Order of two Bloch levels at K in a hexagonal lattice with space group P6₃/m

A particle in the infinite continuum has H = −∇² + V, with

V = −2 C₁ − C₂
C₁ = [sin(2x − y) − sin(x − 2y) − sin(x + y)] sin z
C₂ = [sin 2x − sin 2y − sin(2x − 2y)] sin z

The coordinates are the phases bᵢ·r of the cell's reciprocal basis, so ∇² = ∂x² + ∂x∂y + ∂y² + 0.5∂z², with energies in units of ħ²b₁²/2m. Reciprocal vectors G = (h, j, l) have integer entries, and |G|² = h² + hj + j² + 0.5l².

At Bloch vectors ±k, with k = (1/3, 1/3, 0), sector A is even under (x, y, z) → (y, −x + y, z + π), and odd under (x, y, −z + π). Sector B is odd under (−x, −y, −z) and (y, −x + y, z + π). Bound their lowest levels, E_A and E_B, and Δ = E_B − E_A.

Bounds are rounded outwards (lower ones down, upper ones up), and each term in a sum's upper bound is rounded up. Percentages, and bounds on Δ for this V, come from the printed numbers.

Term by term V ≥ −(2×3 + 1×3) = −9, and subdividing the cell proves V ≥ v = −5.76.

Sector A has symmetrized waves of kinetic energy 5/6, 11/6, 7/3, …, of which nine are needed.

function | kinetic energy t | mean square
f₁ = [sin(2x/3 − y/3) − sin(x/3 − 2y/3) − sin(x/3 + y/3)] cos z | 5/6 | 3/4
f₂ = [cos(4x/3 − 2y/3) + cos(2x/3 − 4y/3) + cos(2x/3 + 2y/3)] sin 2z | 10/3 | 3/4
f₃ = [cos(5x/3 − y/3) + cos(4x/3 − 5y/3) + cos(x/3 + 4y/3)] sin 2z | 13/3 | 3/4
f₄ = [cos(5x/3 − 4y/3) + cos(4x/3 + y/3) + cos(x/3 − 5y/3)] sin 2z | 13/3 | 3/4
f₅ = [cos(7x/3 − 2y/3) + cos(5x/3 − 7y/3) + cos(2x/3 + 5y/3)] sin 2z | 19/3 | 3/4
f₆ = [cos(7x/3 − 5y/3) + cos(5x/3 + 2y/3) + cos(2x/3 − 7y/3)] sin 2z | 19/3 | 3/4
f₇ = [cos(8x/3 − 4y/3) + cos(4x/3 − 8y/3) + cos(4x/3 + 4y/3)] sin 2z | 22/3 | 3/4
f₈ = [cos(8x/3 − y/3) + cos(7x/3 − 8y/3) + cos(x/3 + 7y/3)] sin 2z | 25/3 | 3/4
f₉ = [cos(8x/3 − 7y/3) + cos(7x/3 + y/3) + cos(x/3 − 8y/3)] sin 2z | 25/3 | 3/4

C₁f₁ = (1/4) f₂ − (1/4) f₃ − (1/4) f₄ + (1/4) f₅ + (1/4) f₆ − (1/4) f₇
C₂f₁ = −(1/4) f₃ + (1/4) f₄ + (1/4) f₅ − (1/4) f₆ − (1/4) f₈ + (1/4) f₉
Vf₁ = −0.5 f₂ + 0.75 f₃ + 0.25 f₄ − 0.75 f₅ − 0.25 f₆ + 0.5 f₇ + 0.25 f₈ − 0.25 f₉

So f₁ has energy θ = 5/6, and squared couplings (after normalization) w₂ = 0.5² = 0.25, w₃ = 0.75² = 0.5625, w₄ = 0.25² = 0.0625, w₅ = 0.75² = 0.5625, w₆ = 0.25² = 0.0625, w₇ = 0.5² = 0.25, w₈ = 0.25² = 0.0625 and w₉ = 0.25² = 0.0625. Orthogonal to f₁, H ≥ t + v ≥ 11/6 − 5.76 = −589/150. By the Schur complement, any E below −589/150 with Σ w/(t + v − E) ≤ θ − E is a lower bound. At E = −3.93 the sum is 0.25/(451/300) + 0.625/(751/300) + 0.625/(1351/300) + 0.25/(1651/300) + 0.125/(1951/300) ≤ 0.167 + 0.250 + 0.139 + 0.046 + 0.020 = 0.622, and θ − E = 1429/300, so E_A ≥ −3.93. Temple's inequality gives nothing from f₁, since −589/150, the bound on the sector's second level, doesn't exceed θ. V averages 0 in f₃, so f₁ + u f₃ has energy (5/6 + 1.5 u + (13/3) u²)/(1 + u²), and u = −0.21 gives E_A ≤ 0.68.

Sector B starts at t = 1/3, 5/6, 4/3, …, of which nine are needed.

function | t | mean square
g₁ = sin(2x/3 − y/3) − sin(x/3 − 2y/3) − sin(x/3 + y/3) | 1/3 | 3/2
g₂ = [cos(4x/3 − 2y/3) + cos(2x/3 − 4y/3) + cos(2x/3 + 2y/3)] sin z | 11/6 | 3/4
g₃ = [cos(5x/3 − y/3) + cos(4x/3 − 5y/3) + cos(x/3 + 4y/3)] sin z | 17/6 | 3/4
g₄ = [cos(5x/3 − 4y/3) + cos(4x/3 + y/3) + cos(x/3 − 5y/3)] sin z | 17/6 | 3/4
g₅ = [cos(7x/3 − 2y/3) + cos(5x/3 − 7y/3) + cos(2x/3 + 5y/3)] sin z | 29/6 | 3/4
g₆ = [cos(7x/3 − 5y/3) + cos(5x/3 + 2y/3) + cos(2x/3 − 7y/3)] sin z | 29/6 | 3/4
g₇ = [cos(8x/3 − 4y/3) + cos(4x/3 − 8y/3) + cos(4x/3 + 4y/3)] sin z | 35/6 | 3/4
g₈ = [cos(8x/3 − y/3) + cos(7x/3 − 8y/3) + cos(x/3 + 7y/3)] sin z | 41/6 | 3/4
g₉ = [cos(8x/3 − 7y/3) + cos(7x/3 + y/3) + cos(x/3 − 8y/3)] sin z | 41/6 | 3/4

C₁g₁ = (1/2) g₂ − (1/2) g₃ − (1/2) g₄ + (1/2) g₅ + (1/2) g₆ − (1/2) g₇
C₂g₁ = −(1/2) g₃ + (1/2) g₄ + (1/2) g₅ − (1/2) g₆ − (1/2) g₈ + (1/2) g₉
Vg₁ = −g₂ + 1.5 g₃ + 0.5 g₄ − 1.5 g₅ − 0.5 g₆ + g₇ + 0.5 g₈ − 0.5 g₉

Here θ = 1/3, and w₂ = 1²/2 = 0.5, w₃ = 1.5²/2 = 1.125, w₄ = 0.5²/2 = 0.125, w₅ = 1.5²/2 = 1.125, w₆ = 0.5²/2 = 0.125, w₇ = 1²/2 = 0.5, w₈ = 0.5²/2 = 0.125 and w₉ = 0.5²/2 = 0.125. E must stay below 5/6 − 5.76 = −739/150. At E = −4.93 the sum is 0.5/(301/300) + 1.25/(601/300) + 1.25/(1201/300) + 0.5/(1501/300) + 0.25/(1801/300) ≤ 0.499 + 0.624 + 0.313 + 0.100 + 0.042 = 1.578, and θ − E = 1579/300, so E_B ≥ −4.93. Temple fails, as −739/150 ≤ θ. V averages 0 in g₃, so g₁ + u g₃ has energy (1/3 + 1.5 u + (17/12) u²)/(1 + 0.5 u²), and u = −0.52 gives E_B ≤ −0.05.

So far −5.61 ≤ Δ ≤ 3.88, which leaves the order open. Now let P project on a sector's n functions of least kinetic energy, listed above or not. Ritz's upper bound ignores the rest. Schur's lower bound keeps the couplings to them, but lowers V to −5.76 among them. Aronszajn's lowers W = V + 5.76 ≥ 0 to WP(PWP)⁻¹PW, and also bounds the second level, which Temple's inequality needs.

sector | n | Ritz (upper) | Schur | Aronszajn | Temple | (upper − best lower)/splitting | time
A | 1 | 0.84 | −3.93 | −3.93 | no bound | 343% | 3 ms
A | 3 | 0.84 | −3.07 | −2.94 | no bound | 271% | 6 ms
A | 8 | 0.56 | −1.40 | −1.06 | no bound | 116% | 4 ms
A | 19 | 0.38 | 0.03 | 0.08 | −4.62 | 22% | 8 ms
A | 43 | 0.293 | 0.266 | 0.268 | −0.155 | 1.8% | 10 ms
A | 99 | 0.27676 | 0.27594 | 0.27597 | 0.24866 | 0.057% | 32 ms
A | 222 | 0.2761270 | 0.2761225 | 0.2761226 | 0.2758375 | 0.00032% | 0.1 s
B | 1 | 0.34 | −4.93 | −4.93 | no bound | 378% | 5 ms
B | 3 | 0.34 | −4.12 | −3.96 | no bound | 309% | 5 ms
B | 7 | −0.21 | −3.70 | −3.16 | no bound | 212% | 6 ms
B | 17 | −0.80 | −1.77 | −1.50 | no bound | 50% | 8 ms
B | 39 | −1.04 | −1.17 | −1.16 | no bound | 8.6% | 11 ms
B | 92 | −1.1116 | −1.1182 | −1.1177 | −2.6711 | 0.44% | 29 ms
B | 204 | −1.116426 | −1.116500 | −1.116497 | −1.147422 | 0.0051% | 0.1 s
B | 322 | −1.1164863 | −1.1164889 | −1.1164888 | −1.1179503 | 0.00018% | 0.3 s

Hence −1.3926158 ≤ Δ ≤ −1.3926089, and B is lower.

First-order perturbation theory gives Δ = −0.5. Second order gives 5/6 − 0.25/2.5 − 0.625/3.5 − 0.625/5.5 − 0.25/6.5 − 0.125/7.5 ≈ 0.386 for A, which is provably too high, by about 7.9% of |Δ|. For B it gives 1/3 − 0.5/1.5 − 1.25/2.5 − 1.25/4.5 − 0.5/5.5 − 0.25/6.5 ≈ −0.907, which is provably too high, by about 15% of |Δ|.

With λV in place of V, the two unrounded second-order sums predict Δ ≈ −0.5 − 0.7931 λ².

λ | predicted | certified Δ
−1 | −1.29 | [−1.40, −1.39]
0.25 | −0.550 | [−0.552, −0.551]
0.5 | −0.698 | [−0.724, −0.723]
1 | −1.29 | [−1.40, −1.39]
2 | −3.67 | [−2.66, −2.65]
4 | −13.2 | [−4.17, −4.14]